Three-spin clusters in a Heisenberg magnet on a ring of seven sites

Site i has spin sᵢ and spin vector Sᵢ (ħ = 1). Enclose the lowest eigenvalue E₀ of
  (a) H = 3S₁·S₂ + 2S₁·S₇ + 3S₂·S₃ + 2S₃·S₄ + 3S₄·S₅ + 3S₅·S₆ + 2S₆·S₇, with all spins 1/2
  (b) H = 3S₁·S₂ + 2S₁·S₇ + 2S₂·S₃ + 2S₃·S₄ + 3S₄·S₅ + 2S₅·S₆ + S₆·S₇, with all spins 1/2

Bounds are rounded outwards (lower ones down, upper ones up). Percentages come from the rounded numbers as printed.

(a) Giving each term its own lowest eigenvalue, E₀ ≥ −27/2. On the doublets of three spins ½, the swaps 2Sᵢ·Sⱼ + ½ act as reflections in mirrors 60° apart. So a cluster with couplings u, v, w has the levels −(u + v + w)/4 ± R/2, with R² = u² + v² + w² − uv − uw − vw, and a quartet at (u + v + w)/4. Split H into these parts:
  2S₁·S₂ + 2S₂·S₃ has R² = 4 + 4 − 4 = 4, minimum −2
  S₁·S₂ + S₁·S₇ has R² = 1 + 1 − 1 = 1, minimum −1
  S₁·S₇ + S₆·S₇ has R² = 1, minimum −1
  S₂·S₃ + S₃·S₄ has R² = 1, minimum −1
  S₃·S₄ + S₄·S₅ has R² = 1, minimum −1
  2S₄·S₅ + 2S₅·S₆ has R² = 4, minimum −2
  S₅·S₆ + S₆·S₇ has R² = 1, minimum −1
The shared terms add up: 2 + 1 = 3 for S₁·S₂, S₂·S₃, S₅·S₆; 1 + 1 = 2 for S₁·S₇, S₆·S₇, S₃·S₄; 1 + 2 = 3 for S₄·S₅. So E₀ ≥ −9.

For an upper bound, take 5a − 4b − 4c − 2d, where a = (1,7)(2,3)(4,5), b = (1,2)(4,5)(6,7), c = (1,7)(2,3)(5,6), d = (1,3)(2,6)(4,5) are products of singlets (↑↓ − ↓↑)/√2, with the free spin up. Between two of them, Sᵢ·Sⱼ is −3/4 or 3/4 times the overlap if their bonds link i to j in an odd or even number of steps, and otherwise 0. So
  ⟨a|H|a⟩ = (3/4)(−2 − 3 − 3) = −6
  ⟨a|b⟩ = −1/4, ⟨a|H|b⟩ = (−3/16)(−3 − 2 − 3 − 3 − 2) = 39/16
  ⟨a|c⟩ = −1/2, ⟨a|H|c⟩ = (−3/8)(−2 − 3 − 3 − 3) = 33/8
  ⟨a|d⟩ = 1/4, ⟨a|H|d⟩ = (3/16)(3 − 2 − 3 − 3 + 2) = −9/16
  ⟨b|H|b⟩ = (3/4)(−3 − 3 − 2) = −6
  ⟨b|c⟩ = 1/8, ⟨b|H|c⟩ = (3/32)(−3 − 2 − 3 + 2 − 3 − 3 − 2) = −21/16
  ⟨b|d⟩ = −1/4, ⟨b|H|d⟩ = (−3/16)(−3 − 2 + 3 − 3 − 2) = 21/16
  ⟨c|H|c⟩ = (3/4)(−2 − 3 − 3) = −6
  ⟨c|d⟩ = −1/8, ⟨c|H|d⟩ = (−3/32)(3 − 2 − 3 + 2 − 3 − 3 + 2) = 3/8
  ⟨d|H|d⟩ = (3/4)(−3) = −9/4
and ⟨H⟩ = [25·(−6) − 40·(39/16) − 40·(33/8) − 20·(−9/16) + 16·(−6) + 32·(−21/16) + 16·(21/16) + 16·(−6) + 16·(3/8) + 4·(−9/4)]/[25 − 40·(−1/4) − 40·(−1/2) − 20·(1/4) + 16 + 32·(1/8) + 16·(−1/4) + 16 + 16·(−1/8) + 4] = −823/112 ≤ −7.3482.

Hence −9 ≤ E₀ ≤ −7.3482, a gap of 22% of the trial energy's depth below the spectrum's mean (at 0). Numerically (uncertified) E₀ ≈ −7.5487, so the lower bound has 88% of the slack.

(b) Term by term, E₀ ≥ −45/4. Split H into these parts:
  (3/2)S₁·S₂ + (3/2)S₂·S₃ has R² = 9/4 + 9/4 − 9/4 = 9/4, minimum −3/2
  (3/2)S₁·S₂ + (3/2)S₁·S₇ has R² = 9/4, minimum −3/2
  (1/2)S₁·S₇ + (1/2)S₆·S₇ has R² = 1/4 + 1/4 − 1/4 = 1/4, minimum −1/2
  (1/2)S₂·S₃ + (1/2)S₃·S₄ has R² = 1/4, minimum −1/2
  (3/2)S₃·S₄ + (3/2)S₄·S₅ has R² = 9/4, minimum −3/2
  (3/2)S₄·S₅ + (3/2)S₅·S₆ has R² = 9/4, minimum −3/2
  (1/2)S₅·S₆ + (1/2)S₆·S₇ has R² = 1/4, minimum −1/2
Here 3/2 + 3/2 = 3 for S₁·S₂, S₄·S₅; 3/2 + 1/2 = 2 for S₂·S₃, S₁·S₇, S₅·S₆; 1/2 + 1/2 = 1 for S₆·S₇; 1/2 + 3/2 = 2 for S₃·S₄. So E₀ ≥ −15/2 = −7.5.

For an upper bound, take 3a + 3b − c − d, where a = (1,2)(3,4)(5,6), b = (1,2)(4,5)(6,7), c = (1,6)(3,7)(4,5), d = (1,2)(3,6)(4,7). So
  ⟨a|H|a⟩ = (3/4)(−3 − 2 − 2) = −21/4
  ⟨a|b⟩ = 1/4, ⟨a|H|b⟩ = (3/16)(−3 − 2 − 3 − 2 − 1) = −33/16
  ⟨a|c⟩ = −1/8, ⟨a|H|c⟩ = (−3/32)(−3 − 2 − 2 − 2 − 3 − 2 + 1) = 39/32
  ⟨a|d⟩ = −1/4, ⟨a|H|d⟩ = (−3/16)(−3 − 2 − 3 − 2 − 1) = 33/16
  ⟨b|H|b⟩ = (3/4)(−3 − 3 − 1) = −21/4
  ⟨b|c⟩ = 1/4, ⟨b|H|c⟩ = (3/16)(−3 + 2 + 2 − 3 − 1) = −9/16
  ⟨b|d⟩ = −1/4, ⟨b|H|d⟩ = (−3/16)(−3 − 2 − 3 − 2 − 1) = 33/16
  ⟨c|H|c⟩ = (3/4)(−3) = −9/4
  ⟨c|d⟩ = 1/8, ⟨c|H|d⟩ = (3/32)(−3 − 2 − 2 + 2 − 3 + 2 + 1) = −15/32
  ⟨d|H|d⟩ = (3/4)(−3) = −9/4
and ⟨H⟩ = [9·(−21/4) + 18·(−33/16) − 6·(39/32) − 6·(33/16) + 9·(−21/4) − 6·(−9/16) − 6·(33/16) − 9/4 + 2·(−15/32) − 9/4]/[9 + 18·(1/4) − 6·(−1/8) − 6·(−1/4) + 9 − 6·(1/4) − 6·(−1/4) + 1 + 2·(1/8) + 1] = −221/36 ≤ −6.1388.

Hence −7.5 ≤ E₀ ≤ −6.1388, a gap of 22% of the trial energy's depth below the spectrum's mean (at 0). Numerically E₀ ≈ −6.3881, so the lower bound has 82% of the slack.